Which solvable potential comes closest to a Cornell potential with a Gaussian contact term for charmonium?

In the continuum in three dimensions, H = −0.625∇² + V(r), in GeV and GeV⁻¹, for two quarks of mass 1.6, with V(r) = −0.5/r + 0.18r − 0.6e^(−r²). With n radial nodes, bound the levels (n = 0, ℓ = 3), (n = 2, ℓ = 1), (n = 3, ℓ = 0) and (n = 0, ℓ = 6) by pointwise comparison with solvable potentials. Errors, in brackets, are relative to the kinetic energy.

Bounds are rounded outwards (lower ones down, upper ones up). Errors and the gap come from the printed numbers.

Let U be V plus the centrifugal term. If U − W ≥ c everywhere, min–max puts each level above c plus W's level, and U − W ≤ c puts it below. Each c is proved in interval arithmetic, for rounded parameters. Only some of the forms tried are listed. On each side the last is the best, leaving aside any that barely improves on a simpler one. Errors are measured from the middle of the node count's interval.

For n = 0, ℓ = 3, U = −0.5/r + 0.18r − 0.6e^(−r²) + 7.5/r², and a validated node count gives 1.26910 < E < 1.26911, with a kinetic energy near 0.497.
- The Coulomb form, W = 0.625[s(s − 1)/r² − b/r], has the level 0.625[−b²/(2n + 2s)²]. With s = 4 and b = 6.96: W = 7.5/r² − 4.35/r and U − W ≥ 1.6649, tightest at r ≈ 4.6. Adding 0.625[−(6.96/8)²] ≈ −0.4731 gives E ≥ 1.191 (16%).
- The Pöschl–Teller form, W = 0.625[α²s(s − 1)/sinh²(αr) − α²b(b + 1) sech²(αr)], has the level 0.625[−α²(b − s − 2n)²] if b > s + 2n. With α = 0.11, s = 3.63 and b = 16.3: W = 0.07219843125/sinh²(0.11r) − 2.132549375 sech²(0.11r) and U − W ≥ 2.48023, tightest at r ≈ 6.4. Adding 0.625[−(0.11·12.67)²] ≈ −1.21400 gives E ≥ 1.2662 (0.58%).
- From below, the search found no gain from moving s away from 4 in the Coulomb form.
- The oscillator form, W = 0.625[s(s − 1)/r² + b²r²], has the level 0.625[b(4n + 2s + 1)]. With s = 4 and b = 0.178: W = 7.5/r² + 0.0198025r² and U − W ≤ 0.305, tightest at r ≈ 5.0. Adding 0.625[0.178·9] ≈ 1.0013 gives E ≤ 1.307 (7.6%).
- The trigonometric Rosen–Morse form, W = 0.625[s(s − 1)α²/sin²(αr) − bα cot(αr)], has the level 0.625[−b²/(2n + 2s)² + α²(n + s)²] inside a wall at π/α. With α = 0.2, s = 5.02 and b = 7.42: W = 0.50451/sin²(0.2r) − 0.9275 cot(0.2r) and U − W ≤ 0.98498, tightest at r ≈ 3.6 and 6.2. Adding 0.625[1.004² − (7.42/10.04)²] ≈ 0.28864 gives E ≤ 1.2737 (0.92%).
- From above, the search found no gain from moving s away from 4 in the oscillator form.
The gap is 1.5%. This is how far the two best curves lie from U:
r | 2.5 | 3.6 | 4.8 | 6.2 | 7.7
probability inside r | 2% | 15% | 49% | 85% | 98%
Pöschl–Teller, below | 0.01670 | 0.00073 | 0.00222 | 0.00009 | 0.00638
trigonometric Rosen–Morse, above | 0.03333 | 0.00002 | 0.00207 | 0.00001 | 0.01383

For n = 2, ℓ = 1, U = −0.5/r + 0.18r − 0.6e^(−r²) + 1.25/r², and a validated node count gives 1.5584 < E < 1.5585, with a kinetic energy near 0.622.
- Coulomb, with s = 2 and b = 6.99: W = 1.25/r² − 4.36875/r and U − W ≥ 1.6689, tightest at r ≈ 4.6. Adding 0.625[−(6.99/8)²] ≈ −0.4771 gives E ≥ 1.191 (59%).
- Pöschl–Teller, with α = 0.12, s = 1.48 and b = 15.2: W = 0.0063936/sinh²(0.12r) − 2.21616 sech²(0.12r) and U − W ≥ 2.3784, tightest at r ≈ 1.4 and 7.5. Adding 0.625[−(0.12·9.72)²] ≈ −0.8503 gives E ≥ 1.528 (4.9%).
- Oscillator, with s = 2 and b = 0.154: W = 1.25/r² + 0.0148225r² and U − W ≤ 0.4669, tightest at r ≈ 6.5. Adding 0.625[0.154·13] ≈ 1.2513 gives E ≤ 1.719 (26%).
- Trigonometric Rosen–Morse, with α = 0.24, s = 2.49 and b = 4.18: W = 0.1335636/sin²(0.24r) − 0.627 cot(0.24r) and U − W ≤ 1.0194, tightest at r ≈ 1.5 and 7.7. Adding 0.625[1.0776² − (4.18/8.98)²] ≈ 0.5903 gives E ≤ 1.610 (8.3%).

For n = 3, ℓ = 0, U = −0.5/r + 0.18r − 0.6e^(−r²), and a validated node count gives 1.6863 < E < 1.6864, with a kinetic energy near 0.672.
- Pöschl–Teller, with α = 0.2, s = 0.68 and b = 9.77: W = −0.00544/sinh²(0.2r) − 2.6305725 sech²(0.2r) and U − W ≥ 1.7574, tightest at r ≈ 0.45 and 7.2. Adding 0.625[−(0.2·3.09)²] ≈ −0.2387 gives E ≥ 1.518 (25%).
- Oscillator, with s = 1 and b = 0.146: W = 0.0133225r² and U − W ≤ 0.536, tightest at r ≈ 7.1. Adding 0.625[0.146·15] ≈ 1.3688 gives E ≤ 1.905 (33%).
- Trigonometric Rosen–Morse, with α = 0.25, s = 1.55 and b = 3.53: W = 0.03330078125/sin²(0.25r) − 0.5515625 cot(0.25r) and U − W ≤ 1.0862, tightest at r ≈ 0.85 and 8.2. Adding 0.625[1.1375² − (3.53/9.1)²] ≈ 0.7146 gives E ≤ 1.801 (17%).

For n = 0, ℓ = 6, U = −0.5/r + 0.18r − 0.6e^(−r²) + 26.25/r², and a validated node count gives 1.87768 < E < 1.87769, with a kinetic energy near 0.675.
- Coulomb, with s = 7 and b = 14.4: W = 26.25/r² − 9/r and U − W ≥ 2.4738, tightest at r ≈ 6.9. Adding 0.625[−(14.4/14)²] ≈ −0.6612 gives E ≥ 1.812 (9.7%).
- Pöschl–Teller, with α = 0.076, s = 6.52 and b = 28.2: W = 0.129925344/sinh²(0.076r) − 2.9726184 sech²(0.076r) and U − W ≥ 3.57332, tightest at r ≈ 5.4 and 8.4. Adding 0.625[−(0.076·21.68)²] ≈ −1.69678 gives E ≥ 1.8765 (0.18%).
- Oscillator, with s = 7 and b = 0.146: W = 26.25/r² + 0.0133225r² and U − W ≤ 0.536, tightest at r ≈ 7.1. Adding 0.625[0.146·15] ≈ 1.3688 gives E ≤ 1.905 (4.0%).
- Trigonometric Rosen–Morse, with α = 0.14, s = 8.72 and b = 14.7: W = 0.8246504/sin²(0.14r) − 1.28625 cot(0.14r) and U − W ≤ 1.39263, tightest at r ≈ 8.4. Adding 0.625[1.2208² − (14.7/17.44)²] ≈ 0.48743 gives E ≤ 1.8801 (0.36%).

By these comparisons, the step from (n = 0, ℓ = 3) up to (n = 2, ℓ = 1) is between 0.254 and 0.344, which proves their order.